Three-index conditions on a few orbitals: CNNO, (8e, 8o)

The model geometry is planar Cs, with these bond lengths in Å: N1–O 1.17; N1–N2 1.42; C–N2 1.19. Angles: O–N1–N2 114°, C–N2–N1 157°. Dihedral: O–N1–N2–C 180°. H is the Coulomb Hamiltonian of 8 electrons in the 8 natural orbitals of a ¹A′ CASSCF/cc-pVDZ solution, with 10 inner orbitals (10 a′) kept full. This finite model is defined by its integrals in double precision, and its lower bounds say nothing about the continuum.

Orbitals (Cs labels; main atomic weights):
1 (a′): σ(N1–O); O 2p 54%, N1 2p 39%
2 (a″): π(N1–N2, C–N2); N2 2p 65%, C 2p 26%
3 (a′): in-plane π(C–N2); N2 2p 64%, C 2p 30%
4 (a″): π(N1–O); O 2p 56%, N1 2p 37%
5 (a″): π*(N1–O); N1 2p 51%, O 2p 42%
6 (a′): in-plane π*(C–N2); C 2p 64%, N2 2p 28%
7 (a″): π*(C–N2); C 2p 61%, N2 2p 31%
8 (a′): σ*(N1–O); N1 2p 33%, O 2p 31%, N1 2s 17%

The determinant Φ with occupations |22220000⟩ lies at −221.4707 hartree. E is H's lowest singlet eigenvalue, in millihartree (mEh) from there, and −E will be called the correlation energy. On which orbitals must T1 and T2′ be imposed to mend the DQG lower bound?

Energy bounds are rounded outwards (lower ones down, upper ones up). The gaps and percentages that follow come from the printed numbers.

⟨H⟩ is linear in the one- and two-electron density matrices (the moments), so its minimum under conditions that every state obeys is a lower bound, here certified in interval arithmetic. The minimizing moments are called the optimum. With annihilators a, occupations n = a†a and their total N, ⟨B†B⟩ ≥ 0 for any linear combination B of monomials aa (D), a†a† (Q) or a†a (G). For aaa (T1) or a†aa (T2), the three-electron terms cancel in ⟨B†B + BB†⟩ ≥ 0. T2′ is ⟨B†B + CC†⟩ ≥ 0, where C is of type a†aa and B adds single annihilators to it. The moments are spin-invariant, and obey the sum rules ⟨X(N − 8)⟩ = ⟨XS_z⟩ = 0 for X = 1 or a†a.

Full CI (900 ¹A′ functions) gives a state Ψ with the leading weights |22220000⟩ 0.900, |22202000⟩ 0.031, |21120110⟩ 0.016, |22020200⟩ 0.015, |12211001⟩ 0.011, |20220020⟩ 0.0093 and occupations 1.976, 1.955, 1.947, 1.914, 0.084, 0.053, 0.047, 0.024. Ψ proves E ≤ −163.434 and is numerically exact, so a lower bound's gap to that is its own slack. DQG gives E ≥ −172.21 in 0.5 s, a gap of 8.776 mEh, or 5.4% of the correlation energy.

Restricted to k orbitals, T1 and T2′ are matrices with one row for each operator, or k(2k² − k + 1) spin-adapted rows. The DQG optimum, with (uncertified) occupations 1.974, 1.947, 1.941, 1.906, 0.096, 0.058, 0.053, 0.026, violates them by over 10⁻⁵ on 1 of the 28 pairs, 31 of the 56 triples and 68 of the 70 quadruples of orbitals. An eigenvalue is the least value of a condition's mean square over B with coefficients of norm 1. Each line below adds the conditions on one of the most violated sets to DQG, or on all sets of a size at once, as separate matrices.
orbitals | rows | lowest eigenvalue | E ≥ | DQG gap closed
{1,8} | 14 | −0.00027 | −172.20 | 0.1%
{4,5,7} | 48 | −0.0042 | −172.13 | 0.9%
{2,4,5} | 48 | −0.0041 | −171.96 | 2.8%
{2,5,7} | 48 | −0.0035 | −172.13 | 0.9%
{2,4,5,7} | 116 | −0.012 | −171.34 | 9.9%
{1,4,5,7} | 116 | −0.0047 | −172.10 | 1.3%
{4,5,7,8} | 116 | −0.0045 | −172.09 | 1.4%
{1,4,5,8} | 116 | −0.0044 | −171.55 | 7.5%
all pairs | 392 | – | −172.20 | 0.1%
all triples | 2688 | – | −171.55 | 7.5%
all quadruples | 8120 | – | −169.99 | 25%

Now grow the best of those quadruples, 2 [π(N1–N2, C–N2)], 4 [π(N1–O)], 5 [π*(N1–O)] and 7 [π*(C–N2)], by adding each time the orbital that exposes the lowest eigenvalue. The DQG optimum violates T1 on the set. For B = a₅↑a₄↑a₂↑ (braces are anticommutators), {B†, B} = n₂↑n₄↑n₅↑ + (1−n₂↑)(1−n₄↑)(1−n₅↑) = 1 − n₂↑ − n₄↑ − n₅↑ + n₂↑n₄↑ + n₂↑n₅↑ + n₄↑n₅↑ has the mean 0.0006 in Ψ, but −0.0016 in that optimum.
The DQG optimum violates T2′ on the set. Take B₁ = a†₂↓a₇↑a₅↑ and B₂ = a†₅↓a₇↑a₂↑.
rounded mean of | Ψ | DQG
{B₁†, B₁} = (1−n₂↓)n₅↑n₇↑ + n₂↓(1−n₅↑)(1−n₇↑) = n₂↓ − n₂↓n₅↑ − n₂↓n₇↑ + n₅↑n₇↑ | 0.9275 | 0.9382
{B₂†, B₂} = n₂↑(1−n₅↓)n₇↑ + (1−n₂↑)n₅↓(1−n₇↑) | 0.0037 | 0.0008
{B₁†, B₂} = −[n₇↑ + (1−n₇↑)]a†₅↑a†₅↓a₂↓a₂↑ = −a†₅↑a†₅↓a₂↓a₂↑ | 0.0144 | 0.0509
In the last column the cross term's size exceeds the Cauchy–Schwarz limit √(0.9382×0.0008) = 0.0274. For B = B₁ − 13B₂, ⟨B†B + BB†⟩ = 0.9382 + 169×0.0008 − 26×0.0509 = −0.2500, against 1.1784 in Ψ. With 116 rows on {2,4,5,7} (0.4 s), E ≥ −171.34: 9.9% of the DQG gap is closed.

Adding orbital 1, 3, 6 or 8 would expose an eigenvalue of −0.0036, −0.0015, −0.0017 or −0.0029, so 1 [σ(N1–O)] is next. The previous optimum violates T1 on the enlarged set. Take B₁ = a₇↑a₄↑a₁↓ and B₂ = a₇↑a₂↑a₁↓.
rounded mean of | Ψ | optimum
{B₁†, B₁} = n₁↓n₄↑n₇↑ + (1−n₁↓)(1−n₄↑)(1−n₇↑) = 1 − n₁↓ − n₄↑ − n₇↑ + n₁↓n₄↑ + n₁↓n₇↑ + n₄↑n₇↑ | 0.02439 | 0.01627
{B₂†, B₂} = n₁↓n₂↑n₇↑ + (1−n₁↓)(1−n₂↑)(1−n₇↑) | 0.00347 | 0.00225
{B₁†, B₂} = [n₁↓n₇↑ − (1−n₁↓)(1−n₇↑)]a†₄↑a₂↑ = −(1 − n₁↓ − n₇↑)a†₄↑a₂↑ | 0.00700 | 0.00643
In the last column the cross term's size exceeds the Cauchy–Schwarz limit √(0.01627×0.00225) = 0.00605. For B = B₁ − 3B₂, ⟨B†B + BB†⟩ = 0.01627 + 9×0.00225 − 6×0.00643 = −0.00206, against 0.01362 in Ψ.
The previous optimum violates T2′ on the enlarged set. Take B₁ = a†₁↑a₅↑a₂↑, B₂ = a†₁↓a₅↓a₄↑ and B₃ = a†₁↑a₅↑a₄↑, with {B₁†, B₂} = 0.
rounded mean of | Ψ | optimum
{B₁†, B₁} = (1−n₁↑)n₂↑n₅↑ + n₁↑(1−n₂↑)(1−n₅↑) = n₁↑ − n₁↑n₂↑ − n₁↑n₅↑ + n₂↑n₅↑ | 0.0223 | 0.0153
{B₂†, B₂} = (1−n₁↓)n₄↑n₅↓ + n₁↓(1−n₄↑)(1−n₅↓) | 0.0064 | 0.0039
{B₃†, B₃} = (1−n₁↑)n₄↑n₅↑ + n₁↑(1−n₄↑)(1−n₅↑) | 0.0038 | 0.0032
{B₁†, B₃} = [(1−n₁↑)n₅↑ − n₁↑(1−n₅↑)]a†₂↑a₄↑ = −(n₁↑ − n₅↑)a†₂↑a₄↑ | −0.0066 | −0.0054
{B₂†, B₃} = −[n₄↑ + (1−n₄↑)]a†₁↑a†₅↓a₅↑a₁↓ = −a†₁↑a†₅↓a₅↑a₁↓ | −0.0017 | −0.0029
For B = B₁ + 2B₂ + 3B₃, the last column gives ⟨B†B + BB†⟩ = 0.0153 + 4×0.0039 + 9×0.0032 − 6×0.0054 − 12×0.0029 = −0.0075, against 0.0221 in Ψ. With 230 rows on {1,2,4,5,7} (0.5 s), E ≥ −171.06: 13% of the DQG gap is closed.

Adding orbital 3, 6 or 8 would expose an eigenvalue of −0.0040, −0.0034 or −0.0050, so 8 [σ*(N1–O)] is next. The previous optimum violates T1 on the enlarged set. Take B₁ = a₅↓a₄↑a₁↑ and B₂ = a₈↑a₁↓a₁↑.
rounded mean of | Ψ | optimum
{B₁†, B₁} = n₁↑n₄↑n₅↓ + (1−n₁↑)(1−n₄↑)(1−n₅↓) = 1 − n₁↑ − n₄↑ − n₅↓ + n₁↑n₄↑ + n₁↑n₅↓ + n₄↑n₅↓ | 0.0052 | 0.0049
{B₂†, B₂} = n₁↑n₁↓n₈↑ + (1−n₁↑)(1−n₁↓)(1−n₈↑) | 0.0005 | 0.0001
{B₁†, B₂} = [n₁↑ + (1−n₁↑)]a†₄↑a†₅↓a₈↑a₁↓ = a†₄↑a†₅↓a₈↑a₁↓ | 0.0011 | 0.0024
In the last column the cross term's size exceeds the Cauchy–Schwarz limit √(0.0049×0.0001) = 0.0007. For B = B₁ − 2B₂, ⟨B†B + BB†⟩ = 0.0049 + 4×0.0001 − 4×0.0024 = −0.0043, against 0.0028 in Ψ.
The previous optimum violates T2′ on the enlarged set. Take B₁ = a†₁↓a₄↑a₁↑ and B₂ = a†₅↓a₈↑a₁↑.
rounded mean of | Ψ | optimum
{B₁†, B₁} = n₁↑(1−n₁↓)n₄↑ + (1−n₁↑)n₁↓(1−n₄↑) = n₁↓ − n₁↑n₁↓ + n₁↑n₄↑ − n₁↓n₄↑ | 0.0041 | 0.0041
{B₂†, B₂} = n₁↑(1−n₅↓)n₈↑ + (1−n₁↑)n₅↓(1−n₈↑) | 0.0005 | −0.0002
{B₁†, B₂} = [n₁↑ + (1−n₁↑)]a†₄↑a†₅↓a₈↑a₁↓ = a†₄↑a†₅↓a₈↑a₁↓ | 0.0011 | 0.0024
The last column's −0.0002 for B₂ is already impossible, and the cross term makes it worse. For B = B₁ − 2B₂, ⟨B†B + BB†⟩ = 0.0041 − 4×0.0002 − 4×0.0024 = −0.0063, against 0.0017 in Ψ. With 402 rows on {1,2,4,5,7,8} (0.8 s), E ≥ −168.89: 38% of the DQG gap is closed.

Adding orbital 3 or 6 would expose an eigenvalue of −0.0065 or −0.0051, so 3 [in-plane π(C–N2)] is next. With 644 rows on {1,2,3,4,5,7,8} (2.2 s), E ≥ −166.79: 62% of the DQG gap is closed.

Orbital 6 [in-plane π*(C–N2)] comes last. With 968 rows on {1,2,3,4,5,6,7,8} (6.5 s), E ≥ −164.246: 91% of the DQG gap is closed, and 0.812 mEh (0.50% of the correlation energy) is left.

So 7 of the 8 orbitals, with 67% of the rows, bring 68% of what all 8 gain.